Where are the electrons of Br¹⁴⁺?

Br¹⁴⁺ (scandium-like bromine) has 21 electrons and a fixed nucleus, with H = Σᵢ(−½∇ᵢ² − 35/rᵢ) + W (continuum, nonrelativistic, atomic units), where W sums 1/rᵢⱼ over 210 pairs. Let n count the electrons within R of the nucleus. Bound ⟨n⟩ in an exact ground state, of energy E, for R = 0.061, 0.26 and 0.77 bohr.

Bounds are rounded outwards (lower ones down, upper ones up). The gap and percentages come from the printed numbers.

The Hartree–Fock determinant [Ar] 3d³ ⁴F gives E ≤ −2480.2. So for any number t, a lower bound L on H + tn gives, in the ground state, t⟨n⟩ ≥ L − E ≥ L + 2480.2. Smearing the 21 electrons to Gaussians of width s lowers their repulsion, and their difference from a screening charge (charges q shaped like exp(−r²/a²)) has a positive Coulomb energy. Dropping that square gives Onsager's inequality W ≥ Σᵢu(rᵢ) − D, with u(r) = maxₛ[Σq erf(r/√(a² + s²))/r − 1/(√(2π)s)] and D = ΣΣqq′/√(π(a² + a′²)). That leaves independent electrons, whose lowest levels we add up. At t = 0, (q, a) = (1.9, 0.045), (7, 0.14), (12, 0.44) gives D ≤ 667.70 (the unrounded sum of self-energies near 32.0, 140, 131 and cross terms near 102, 58.2, 205). At a few radii, with one term for each Gaussian and the smeared electron's self-energy last, adding the terms as rounded:

r | best s | u(r) | screened charge 35 − ru
0.02 | 0.030 | 38 + 55 + 31 − 13 = 111 | 32.8
0.05 | 0.037 | 29.5 + 52.5 + 30.5 − 10.8 = 101.7 | 29.9
0.1 | 0.055 | 18.1 + 45.7 + 30.0 − 7.3 = 86.5 | 26.4
0.2 | 0.089 | 9.5 + 31.9 + 28.3 − 4.5 = 65.2 | 22.0
0.5 | 0.20 | 3.80 + 13.95 + 20.56 − 1.99 = 36.32 | 16.8
1 | 0.43 | 1.90 + 6.99 + 11.74 − 0.93 = 19.70 | 15.3

Lower bounds on the filled levels of −½∇² − 35/r + u are 1s² −509.06, 2s² −82.24, 2p⁶ −76.73, 3s² −24.23, 3p⁶ −22.20, 3d³ −18.61, so E ≥ −1880.47 − 667.70 ≥ −2548.2. That gap, 68.0 or 2.7% of the upper bound's size, gets divided by t, so t can't be small, while a large t distorts the atom.

The term tn is a barrier of radius R for t > 0, which bounds the count from below, and a well for t < 0, which bounds it from above. The screening is refitted each time. The table has the best t tried from a round series, and, if that gives information, a smaller and a larger one.

R | t | L | count
0.061 | 150 | −2263.1 | ≥ 1.4
0.061 | 300 | −2014.1 | ≥ 1.5
0.061 | 700 | −1607.4 | ≥ 1.2
0.061 | −100 | −2759.5 | ≤ 2.8
0.061 | −200 | −2990.9 | ≤ 2.6
0.061 | −500 | −3873.2 | ≤ 2.8
0.26 | 20 | −2352.2 | ≥ 6.4
0.26 | 50 | −2080.6 | ≥ 7.9
0.26 | 100 | −1777.3 | ≥ 7.0
0.26 | −15 | −2703.4 | ≤ 14.9
0.26 | −30 | −2867.0 | ≤ 12.9
0.26 | −70 | −3434.2 | ≤ 13.7
0.77 | 10 | −2352.9 | ≥ 12.7
0.77 | 20 | −2191.5 | ≥ 14.4
0.77 | 50 | −1864.4 | ≥ 12.3
0.77 | −500 | −13025.3 | ≤ 21.1 (no information)

For the barrier of height 300 and radius 0.061, (q, a) = (1.8, 0.054), (7.3, 0.16), (11.8, 0.46) gives D ≤ 616.69 and, per electron, the lower bounds 1s² −306.05, 2p⁶ −70.47, 2s² −67.87, 3s² −21.62, 3p⁶ −20.95, 3d³ −19.26, so H + tn ≥ −1397.38 − 616.69 ≥ −2014.1. Hence ⟨n⟩ ≥ (−2014.1 + 2480.2)/300 ≥ 1.5.

For the well of depth 200 and radius 0.061, (q, a) = (2.4, 0.044), (6.6, 0.13), (11.8, 0.42) gives D ≤ 723.95 and, per electron, the lower bounds 1s² −663.51, 2s² −87.05, 2p⁶ −86.25, 3s² −25.06, 3p⁶ −24.00, 3d³ −18.07, so H + tn ≥ −2266.95 − 723.95 ≥ −2990.9. Hence ⟨n⟩ ≤ (−2990.9 + 2480.2)/(−200) ≤ 2.6.

Taking the best rows, and that the count lies between 0 and 21:

R | subshells with ⟨r⟩ < R | determinant's count | certified count | enclosed charge 35 − ⟨n⟩
0.061 | 1s | 2.0 | 1.5 to 2.6 | 32.4 to 33.5
0.26 | 1s 2s 2p | 9.9 | 7.9 to 12.9 | 22.1 to 27.1
0.77 | 1s 2s 2p 3s 3p 3d | 20.0 | 14.4 to 21.0 | 14.0 to 20.6

The intervals span 55%, 51% and 33% of the determinant's counts. On average at most 6.6 electrons lie beyond 0.77 bohr.